Bounds on the lowest ²B₂ and ⁴B₂ levels of He₃³⁺ (isosceles triangle with apex angle 120°, R = 1.25 bohr)

Three electrons move in the continuum around fixed nuclei: He(1) and He(3) are each a distance R from He(2), at an angle of 120°, where R = 1.25. In atomic units Ĥ = h₁ + h₂ + h₃ + 1/r₁₂ + 1/r₁₃ + 1/r₂₃, with h = −∇²/2 − 2/r_He(1) − 2/r_He(2) − 2/r_He(3). Energies omit the nuclear repulsion, 2·4/1.25 + 4/2.165 ≈ 8.248. The point group is C2v, with He(1) at (0, 1.08, −0.21), He(2) at (0, 0, 0.42) and He(3) at (0, −1.08, −0.21). In each of the sectors ²B₂ (transforming like y) and ⁴B₂, the levels are E₀ ≤ E₁ ≤ …, with each multiplet counted once. Enclose E₀.

Bounds are rounded outwards (lower ones and ρ down, upper ones up). Percentage gaps come from the printed numbers.

The simplest bound unites the centres. With the hydrogen-like g_A = −∇²/2 − 6/r_A, h = (1/3)g_He(1) + (1/3)g_He(2) + (1/3)g_He(3), so dropping the repulsion and filling each g's shells gives at least −40.5 for doublets (1s² 2s) and −27 for quartets (1s 2s 2p). The states of h below −0.92 are counted by the eigenvalues above 1 of its Birman–Schwinger kernel. Expanding that in 1950 Sturmians, with a bound on the rest, shows that eigenvalue number 29 is at most 0.979, so there are only 28: 12×a₁ + 7×b₂ + 6×b₁ + 3×a₂. Gaussian orbitals |i⟩ approximate those, and 3×b₁ + 5×a₁ + 3×b₂ + a₂ more allow for correlation. Bounds on their residuals prove h ≥ Σ eᵢ|i⟩⟨i| − 0.92(1 − P), where P projects on all 40. These are the main ones used below, with their radius about the centre of charge, their mean inverse distance from each kind of centre (which shows where they sit) and their e:

orbital | √⟨r²⟩ | ⟨1/r_He(1)⟩ | ⟨1/r_He(2)⟩ | e
1a₁ | 0.904 | 0.99 | 1.78 | −5.435
1b₂ | 1.27 | 1.35 | 0.84 | −4.354
2a₁ | 1.28 | 1.09 | 1.36 | −3.636
1b₁ | 1.50 | 0.66 | 0.83 | −2.759
3a₁ | 1.6 | 0.73 | 0.78 | −2.583
4a₁ | 2.1 | 0.58 | 0.61 | −2.150
2b₂ | 1.9 | 0.64 | 0.67 | −2.035
1a₂ | 2.1 | 0.60 | 0.57 | −1.921
3b₂ | 2.6 | 0.54 | 0.47 | −1.796
5a₁ | 2.3 | 0.48 | 0.57 | −1.690

Without repulsion a configuration has its bare energy, the sum of its e. Bazley's projection restores part of the repulsion: by Cauchy–Schwarz, 1/r₁₂ is at least the operator that is (Q r₁₂ Q)⁻¹ on a set Q of orbital pairs and 0 elsewhere. One use of it is to split Ĥ into pairs, as half the sum of hᵢ + hⱼ + 2/rᵢⱼ. Each term is then above −8.552 (³B₂) as a triplet and −9.002 (¹A₁) as a singlet. That gives (3/4)(−8.552 − 9.002) ≥ −13.166 for doublets, which have on average 3/2 pairs of each kind, and (3/2)(−8.552) ≥ −12.828 for quartets, whose three pairs are all triplets. With the three projected repulsions kept together, a state with an electron outside P is only known to lie above the other two electrons' bound plus that electron's −0.92. That is a ceiling on the bounds, at −9.861 − 0.92 = −10.781 for doublets and −9.153 − 0.92 = −10.073 for quartets. With all pairs in Q, the sectors with the lowest bounds are:

sector | lowest configuration | bare | configurations | E₀ ≥
²B₂ | (1a₁)² 1b₂ | −5.435 − 5.435 − 4.354 = −15.224 | 5414 | −12.794
²A₁ | (1a₁)² 2a₁ | −5.435 − 5.435 − 3.636 = −14.506 | 5701 | −12.106
²B₁ | (1a₁)² 1b₁ | −5.435 − 5.435 − 2.759 = −13.629 | 5245 | −11.358
²A₂ | (1a₁)² 1a₂ | −5.435 − 5.435 − 1.921 = −12.791 | 4960 | −10.817
⁴B₂ | 1a₁ 1b₂ 2a₁ | −5.435 − 4.354 − 3.636 = −13.425 | 2512 | −11.523
⁴A₂ | 1a₁ 1b₂ 1b₁ | −5.435 − 4.354 − 2.759 = −12.548 | 2402 | −10.717
⁴A₁ | 1a₁ 1b₂ 2b₂ | −5.435 − 4.354 − 2.035 = −11.824 | 2519 | −10.185
⁴B₁ | 1a₁ 2a₁ 1b₁ | −5.435 − 3.636 − 2.759 = −11.830 | 2447 | −10.123

The next bare energies in ²B₂ are 1a₁ 1b₂ 2a₁ at −13.425, (1a₁)² 2b₂ at −12.905 and (1a₁)² 3b₂ at −12.666. The next bare energies in ⁴B₂ are 1a₁ 1b₂ 3a₁ at −12.372, 1a₁ 1b₂ 4a₁ at −11.939 and 1a₁ 1b₂ 5a₁ at −11.479. With Q limited to pairs of the lowest orbitals (40 s in all), the ceiling and the first two levels' bounds are:

orbitals | ²B₂ ceiling | E₀ ≥ | E₁ ≥ | ⁴B₂ ceiling | E₀ ≥ | E₁ ≥
2 | −10.891 | −13.015 | −12.844 | −10.127 | −12.844 | −11.791
3 | −10.860 | −12.964 | −11.976 | −10.113 | −11.777 | −11.657
4 | −10.856 | −12.960 | −11.972 | −10.113 | −11.777 | −11.657
6 | −10.838 | −12.927 | −11.954 | −10.102 | −11.641 | −10.873
9 | −10.835 | −12.901 | −11.241 | −10.094 | −11.612 | −10.865
13 | −10.830 | −12.895 | −11.221 | −10.093 | −11.603 | −10.650
28 | −10.822 | −12.878 | −11.195 | −10.089 | −11.585 | −10.630
34 | −10.802 | −12.840 | −11.143 | −10.080 | −11.551 | −10.600
40 | −10.781 | −12.794 | −11.089 | −10.073 | −11.523 | −10.581

For a normalized ψ of K symmetrized correlated Gaussians, λ = ⟨Ĥ⟩ is an upper bound and r = (Ĥ − λ)ψ is the residual. If λ < ρ ≤ E₁, then (Ĥ − E₀)(Ĥ − ρ) ≥ 0, which gives Temple's E₀ ≥ λ − ‖r‖²/(ρ − λ). Even with half its kinetic energy, h is certified to stay above −7.7. So with T the electrons' kinetic energy and any s > 0, Ĥ + c ≥ (T + s)/2 for c = 23.1 + s/2. Dividing the product by Ĥ + c discounts the residual's short wavelengths, and gives the weighted bound E₀ ≥ λ − μ(ρ + c)/(ρ − λ) for a certified μ ≥ 2⟨r|(T + s)⁻¹|r⟩. Both norms are rounded up far enough to cover the rounding of λ.

²B₂ has ρ = −11.089, s = 5 and c = 25.6:

K | λ | ‖r‖² | μ | Temple's bound | weighted bound | seconds
2 | −12.266 | 15.9 | 0.650 | −25.8 | −20.280 | 0.2
4 | −12.502 | 13.5 | 0.317 | −22.06 | −15.758 | 0.4
8 | −12.621 | 10.6 | 0.158 | −19.55 | −14.118 | 0.8
16 | −12.676 | 7.63 | 0.0677 | −17.49 | −13.296 | 2.0
32 | −12.703 | 4.37 | 0.0228 | −15.42 | −12.908 | 5.9
64 | −12.7112 | 2.42 | 0.00656 | −14.21 | −12.7699 | 22
128 | −12.7136 | 1.31 | 0.00155 | −13.520 | −12.7275 | 78

In the last row ρ − λ = 1.6246, so the weighted bound subtracts 0.00155·14.511/1.6246 ≤ 0.0139.

⁴B₂ has ρ = −10.581, s = 5 and c = 25.6:

K | λ | ‖r‖² | μ | Temple's bound | weighted bound | seconds
2 | −11.060 | 17.3 | 0.574 | −47.2 | −29.058 | 0.2
4 | −11.331 | 12.6 | 0.212 | −28.2 | −15.577 | 0.4
8 | −11.424 | 10.7 | 0.105 | −24.2 | −13.295 | 0.8
16 | −11.465 | 5.95 | 0.0368 | −18.20 | −12.091 | 2.0
32 | −11.481 | 3.11 | 0.0120 | −14.94 | −11.682 | 7.3
64 | −11.4858 | 1.97 | 0.00304 | −13.67 | −11.5363 | 25
128 | −11.4870 | 1.01 | 0.000785 | −12.61 | −11.5001 | 83

In the last row ρ − λ = 0.9060, so the weighted bound subtracts 0.000785·15.019/0.9060 ≤ 0.0131.

Here are the lower bounds together. In brackets is each one's gap to the best upper bound, relative to the ionization energy (the ion's ground energy, from a separate trial function, less this level's upper bound: −9.817 + 12.713 = 2.896 for ²B₂) and the mean electron repulsion (1.859 for ⁴B₂).

method | ²B₂ | ⁴B₂
united centres | −40.5 (959%) | −27 (834%)
bare | −15.224 (87%) | −13.425 (104%)
pairs | −13.166 (16%) | −12.828 (72%)
Bazley, 40 orbitals | −12.794 (2.8%) | −11.523 (1.9%)
Temple | −13.520 (28%) | −12.61 (60%)
weighted | −12.7275 (0.48%) | −11.5001 (0.70%)
E₀ ∈ | [−12.7275, −12.7136] | [−11.5001, −11.4870]

⁴B₂ − ²B₂ is in [1.2135, 1.2405], and the first row whose bound on ⁴B₂ proves that order is "Bazley, 40 orbitals". Adding at least 8.247 for the centres puts ²B₂ above −4.481, at least 1.519 above separated ground-state He⁺ + He⁺ + He⁺ (−2 − 2 − 2 = −6). Adding at least 8.247 for the centres puts ⁴B₂ above −3.254, at least 2.746 above separated ground-state He⁺ + He⁺ + He⁺. The lowest doublet is ²B₂, as the same methods give ²A₁ ≥ −12.106, ²B₁ ≥ −11.358 and ²A₂ ≥ −10.817. The lowest quartet is ⁴B₂, as the same methods give ⁴A₂ ≥ −10.717, ⁴A₁ ≥ −10.185 and ⁴B₁ ≥ −10.123. The last trial functions have these means, which are not bounds (Σ runs over the electrons or their pairs, and equivalent centres are averaged):

state | kinetic energy | r₁₂ | Σ1/rᵢⱼ | Σ1/r_He(1) | Σ1/r_He(2)
²B₂ | 6.151 | 1.63 | 2.305 | 3.343 | 3.899
⁴B₂ | 7.664 | 1.87 | 1.859 | 3.358 | 3.789